A three-state model of the double occupancy of O7 in maleic anhydride, bounded by hand

Maleic anhydride, C₄H₂O₃, is the planar ring O–C(O)–CH–CH–C(O), numbered 1 to 5 in that order, with O6 on C2 and O7 on C5. The ring atoms lie on a circle in the yz plane, with z pointing from its centre to O1 and numbers increasing from +z towards +y, and outside bonds are radial. Its bonds, and their symmetric copies, are O1–C2 = 1.38, C2–C3 = 1.49, C3–C4 = 1.35, C2–O6 = 1.19 and C–H = 1.09 Å. Take the Coulomb Hamiltonian Ĥ of 8 π electrons (42 more are frozen) in 7 orbitals: π₁² π₂² π₃² π₄² of Hartree–Fock (RHF) in cc-pVDZ, and the 3 virtual π combinations closest to the STO-3G space. A is the double occupancy of O7, n↑n↓ in its atomic π orbital, averaged over its C₂v images. Atomic orbitals are the valence STO-3G functions, projected on the active orbitals and Löwdin-orthogonalized.

Keep only the RHF determinant Φ and the normalized parts π₄² → π₅² of ĤΦ and π₂ → π₅ of AΦ. In that order, rounding defines a finite model. With rows separated by semicolons, the energy above Φ's, in 0.01 Eh, is
H = [0, 7, 0; 7, 61, −4; 0, −4, 50],
and A = 0.4707 + 0.01B, with
B = [0, 1, 20; 1, 3, −3; 20, −3, −8].
Enclose ⟨B⟩ in the lowest eigenvector ψ of H, whose eigenvalue is E₀. Bounds are rounded outwards.

The bounds on s² and 2sΔ, and the second proof's energy U, are rounded up before they are used. Widths and the percentage come from the printed numbers.

Without its first row and column, H has Gershgorin discs that start at 61 − 4 = 57 and 50 − 4 = 46. By interlacing, its second eigenvalue is at least β = 46. The discs of B give −31 ≤ B ≤ 21. A trial vector with mean energy U and variance σ² is within an angle of ψ whose sine s obeys s² ≤ σ²/(σ² + (β − U)²). If B has mean b and variance Δ² in it, splitting ψ along and across it gives b − 2sΔ − s²(b + 31) ≤ ⟨B⟩ ≤ b + 2sΔ + s²(21 − b).

Φ itself has U = b = 0, σ² = 7² = 49 and Δ² = 1² + 20² = 401. So s² ≤ 49/(49 + 46²) ≈ 0.0227, 2sΔ ≤ 6.04, and ⟨B⟩ lies in [−7, 7].

First-order perturbation theory gives (1, −7/61, 0/50), and 20 times that rounds to v = (20, −2, 0). Then v·v = 404, Hv = (−14, 18, 8) and Bv = (−2, 14, 406), so U = −316/404 ≈ −0.782178, σ² = 584/404 − U² ≈ 0.83374, b = −68/404 ≈ −0.168 and Δ² = 165036/404 − b² ≈ 408.5. So s² ≤ 0.83374/(0.83374 + 46.782²) ≈ 0.000381, 2sΔ ≤ 0.789, and ⟨B⟩ lies in [−1.0, 0.7].

Correcting each entry but the first by its residual over H_ii − U gives (20, −2 − 16.4/61.8, −8/50.8), and 5 times that rounds to v = (100, −11, −1). Then v·v = 10122, Hv = (−77, 33, −6) and Bv = (−31, 70, 2041), so U = −8057/10122 ≈ −0.7959889, σ² = 7054/10122 − U² ≈ 0.063299, b = −5911/10122 ≈ −0.584 and Δ² = 4171542/10122 − b² ≈ 411.8. So s² ≤ 0.063299/(0.063299 + 46.796²) ≈ 2.90×10⁻⁵, 2sΔ ≤ 0.219, and ⟨B⟩ lies in [−0.81, −0.36].

Correcting each entry but the first by its residual over H_ii − U gives (100, −11 − 24.2/61.8, −1 + 6.8/50.8), and 5 times that rounds to v = (500, −57, −4). Then v·v = 253265, Hv = (−399, 39, 28) and Bv = (−137, 341, 10203), so U = −201835/253265 ≈ −0.79693207, σ² = 161506/253265 − U² ≈ 0.0025950, b = −128749/253265 ≈ −0.508 and Δ² = 104236259/253265 − b² ≈ 411.3. So s² ≤ 0.0025950/(0.0025950 + 46.797²) ≈ 1.19×10⁻⁶, 2sΔ ≤ 0.0443, and ⟨B⟩ lies in [−0.553, −0.464].

A second proof needs no gap. If H + λB − L is positive, its mean in ψ gives λ⟨B⟩ ≥ L − E₀ ≥ L − U, with U = −0.79693 from the last v. Each L is just under the lowest eigenvalue of H + λB, found numerically, at the best of 12 round λ of each sign. For λ = 0.002 and L = −0.79812 that matrix is [0.79812, 7.002, 0.04; 7.002, 61.80412, −4.006; 0.04, −4.006, 50.78212]. Eliminating from the last row up, exactly but shown rounded, leaves [0.798088, 7.005155; 7.005155, 61.488103], and finally 0.798088 − 7.005155²/61.488103 ≈ 1×10⁻⁵. All pivots are positive, so ⟨B⟩ ≥ (−0.79812 + 0.79693)/0.002 = −0.595.

For λ = −0.002 and L = −0.79593 that matrix is [0.79593, 6.998, −0.04; 6.998, 61.78993, −3.994; −0.04, −3.994, 50.81193]. Eliminating from the last row up, exactly but shown rounded, leaves [0.795899, 6.994856; 6.994856, 61.475987], and finally 0.795899 − 6.994856²/61.475987 ≈ 1×10⁻⁵. All pivots are positive, so ⟨B⟩ ≤ (−0.79593 + 0.79693)/(−0.002) = −0.5.

The two intervals are about equally wide. Together they put ⟨B⟩ in [−0.553, −0.5], and this model's ⟨A⟩ in [0.46517, 0.4657]. Diagonalization (uncertified) gives E₀ = −0.79698, a second eigenvalue of 48.8 against β = 46, and ⟨B⟩ = −0.547, of whose size the width is 9.7%. With all ¹A₁ states of these orbitals, ⟨A⟩ would be 0.360; the bounds cover neither the truncation nor the rounding.